A quantum dot of 22 unit cubes in four layers

Layer 1:
· · · · · · ·
· · · · · · ·
· · · A · · ·
· · · B C · ·
· D · E · · ·
· · · · · · ·

Layer 2:
· · · F · · ·
· · · G · · ·
· · H I J K L
· · · · · · ·
M N O P · · ·
· · Q · · · ·

Layer 3:
· · · · · · ·
· · · R · · ·
· · · S · · ·
· · · T · · ·
· · · U · · ·
· · · · · · ·

Layer 4:
· · · · · · ·
· · · · · · ·
· · · V · · ·
· · · · · · ·
· · · · · · ·
· · · · · · ·

Layers are stacked along z, with x to the right and y up the page. Bound the lowest eigenvalue λ of the continuum −∇² in the union of A to V, with ψ = 0 on its surface. Is the seven-point finite-difference eigenvalue a bound here?

Bounds are rounded outwards (lower ones down, upper ones up). Gaps come from the printed bounds.

Enlarging the dot lowers λ, so the enclosing 7×6×4 box gives λ ≥ π²(1/49 + 1/36 + 1/16) ≥ 1.092. The ball of the same volume 22, with a radius just under 1.7383, lies lower too (Faber–Krahn), so λ ≥ π²/1.7383² ≥ 3.266. Along a wall-to-wall chord of length ℓ, the kinetic energy is at least π²/ℓ² per unit probability. Summed over the axis-parallel chords through a point, 1/ℓ² is 1/25 + 1/16 + 1/9 = 769/3600 in I; 1/16 + 1/16 + 1 = 9/8 in S; 1/16 + 1/9 + 1 = 169/144 in A, P and U; 1/9 + 1/9 + 1 = 11/9 in E; 1/16 + 1/4 + 1 = 21/16 in N, O and R; 1/9 + 1/4 + 1 = 49/36 in B and G; and no less in C, D, F, H, J, K, L, M, Q, T and V. So λ ≥ 769π²/3600 ≥ 2.108.

A plane section, which costs at least its own lowest level (certified separately), can replace two of the chords. Each cube then pays for its section and for the chord normal to it.

normal | sections and their lower bounds | a cheapest cube | λ ≥
x | ABEFGIPRSTUV 3.99; DN, OQ 12.33; C, H, J, K, L, M 19.73 | I: 3.99 + π²/25 | 4.38
y | AHIJKLSV 6.49; DEMNOPU 7.74; BC, GR 12.33; F, Q, T 19.73 | S: 6.49 + π²/16 | 7.10
z | FGHIJKL 7.93; MNOPQ 8.03; ABCE 8.10; RSTU 10.48; D, V 19.73 | I: 7.93 + π²/16 | 8.54

The inscribed 1×2×2 box GIRS gives λ ≤ 3π²/2 ≤ 14.81. A better trial state mixes the normalized ground states of four boxes, each extended by zero: u₁ on GIRS (1×2×2, level 14.81), u₂ on HIJKL (5×1×1, level 20.14), u₃ on AISV (1×1×4, level 20.36) and u₄ on RSTU (1×4×1, level 20.36). Where they overlap, (∫uᵢuⱼ, ∫∇uᵢ·∇uⱼ) is (0.164, 0.877) for u₁u₂; (0.509, 6.60) for u₁u₃; (0.360, 4.67) for u₁u₄; (0.264, 2.88) for u₂u₃; (0.335, 3.74) for u₃u₄. These are rounded to the safe side, and ψ = 10u₁ + 3u₂ + 2u₃ + u₄ has ∫ψ² ≥ 155.908 and ∫|∇ψ|² ≤ 2223.6, so λ ≤ 14.27.

Hersch's method gives each shared face its own number p, and adds p∫ψ² over that face to the energy on one side and −p∫ψ² on the other, which changes nothing in total. Each cube then separates into intervals with these Robin coefficients at their ends (∞ at walls), and λ is at least the lowest cube's level. The table gives each interval's two coefficients and its ground state, with rounded constants and coordinates measured within the cube, and adds up the exact levels, each rounded down.

cube | x ends: ground state | y | z | level ≥
A | (∞, ∞): sin(πx) | (2.1, ∞): sin(2.31(1−y)) | (∞, −2.1): sinh(2.03z) | 9.86 + 5.33 − 4.12 = 11.07
B | (∞, 2.9): sin(2.44x) | (2, −2.1): cosh(2.10y + 1.8) | (∞, ∞): sin(πz) | 5.96 − 4.42 + 9.86 = 11.40
C | (−2.9, ∞): sinh(2.88(1−x)) | (∞, ∞): sin(πy) | (∞, ∞): sin(πz) | −8.31 + 9.86 + 9.86 = 11.41
D | (∞, ∞): sin(πx) | (∞, ∞): sin(πy) | (∞, −2.9): sinh(2.88z) | 9.86 + 9.86 − 8.31 = 11.41
E | (∞, ∞): sin(πx) | (∞, −2): sinh(1.92y) | (∞, 1.7): sin(2.22z) | 9.86 − 3.67 + 4.94 = 11.13
F | (∞, ∞): sin(πx) | (−2.9, ∞): sinh(2.88(1−y)) | (∞, ∞): sin(πz) | 9.86 − 8.31 + 9.86 = 11.41
G | (∞, ∞): sin(πx) | (−1.6, 2.9): sinh(1.56(1−y) + 0.60) | (∞, 0.9): sin(1.99z) | 9.86 − 2.43 + 3.97 = 11.40
H | (∞, −2.9): sinh(2.88x) | (∞, ∞): sin(πy) | (∞, ∞): sin(πz) | −8.31 + 9.86 + 9.86 = 11.41
I | (2.9, 2.9): cos(1.96x − 0.98) | (∞, 1.6): sin(2.20y) | (2.1, 1.1): cos(1.55z − 0.93) | 3.82 + 4.83 + 2.40 = 11.05
J | (−2.9, 2.9): exp(−2.9x) | (∞, ∞): sin(πy) | (∞, ∞): sin(πz) | −8.41 + 9.86 + 9.86 = 11.31
K | (−2.9, 2.9): exp(−2.9x) | (∞, ∞): sin(πy) | (∞, ∞): sin(πz) | −8.41 + 9.86 + 9.86 = 11.31
L | (−2.9, ∞): sinh(2.88(1−x)) | (∞, ∞): sin(πy) | (∞, ∞): sin(πz) | −8.31 + 9.86 + 9.86 = 11.41
M | (∞, −2.9): sinh(2.88x) | (∞, ∞): sin(πy) | (∞, ∞): sin(πz) | −8.31 + 9.86 + 9.86 = 11.41
N | (2.9, −2.1): sinh(2.09x + 0.91) | (∞, ∞): sin(πy) | (2.9, ∞): sin(2.44(1−z)) | −4.37 + 9.86 + 5.96 = 11.45
O | (2.1, −2.1): exp(2.1x) | (2.9, ∞): sin(2.44(1−y)) | (∞, ∞): sin(πz) | −4.41 + 5.96 + 9.86 = 11.41
P | (2.1, ∞): sin(2.31(1−x)) | (∞, ∞): sin(πy) | (−1.7, −1.2): cosh(1.98(1−z) − 0.70) | 5.33 + 9.86 − 3.94 = 11.25
Q | (∞, ∞): sin(πx) | (∞, −2.9): sinh(2.88y) | (∞, ∞): sin(πz) | 9.86 − 8.31 + 9.86 = 11.41
R | (∞, ∞): sin(πx) | (−0.6, ∞): sin(1.05(1−y)) | (−0.9, ∞): sin(0.542(1−z)) | 9.86 + 1.10 + 0.29 = 11.25
S | (∞, ∞): sin(πx) | (2.9, 0.6): sin(1.48y + 0.47) | (−1.1, 2.9): sinh(0.942(1−z) + 0.34) | 9.86 + 2.19 − 0.89 = 11.16
T | (∞, ∞): sin(πx) | (1.8, −2.9): cosh(2.90y + 0.72) | (∞, ∞): sin(πz) | 9.86 − 8.44 + 9.86 = 11.28
U | (∞, ∞): sin(πx) | (∞, −1.8): sinh(1.68y) | (1.2, ∞): sin(2.09(1−z)) | 9.86 − 2.82 + 4.37 = 11.41
V | (∞, ∞): sin(πx) | (∞, ∞): sin(πy) | (−2.9, ∞): sinh(2.88(1−z)) | 9.86 + 9.86 − 8.31 = 11.41

Hence λ ≥ 11.05, set by I, which beats the planes' 8.54. Subdividing tightens this. Each row below uses the optimal p on its grid for the lower bound, and Rayleigh–Ritz with piecewise triquadratic functions for the upper one. Graded parts grow as 1:3:5 from both ends.

parts per side | numbers p | functions | lower | upper | gap/upper | time
1 | 23 | 46 | 11.18 | 12.75 | 12% | 10 ms
2 equal | 356 | 804 | 11.40 | 12.53 | 9.0% | 70 ms
4 equal | 3536 | 8680 | 11.83 | 12.39 | 4.5% | 0.8 s
4 graded | 3536 | 8680 | 11.99 | 12.35 | 2.9% | 0.8 s
6 graded | 12708 | 32076 | 12.13 | 12.32 | 1.5% | 5.5 s

On a box, the seven-point Laplacian always underestimates λ. On this region it gives, in floating point:

spacing | inner points | eigenvalue | verdict
1/2 | 46 | 11.92 | too low
1/3 | 270 | 12.48 | too high
1/4 | 804 | 12.57 | too high
1/6 | 3330 | 12.54 | too high
1/8 | 8680 | 12.50 | too high

It errs on both sides, so it is no bound of either kind.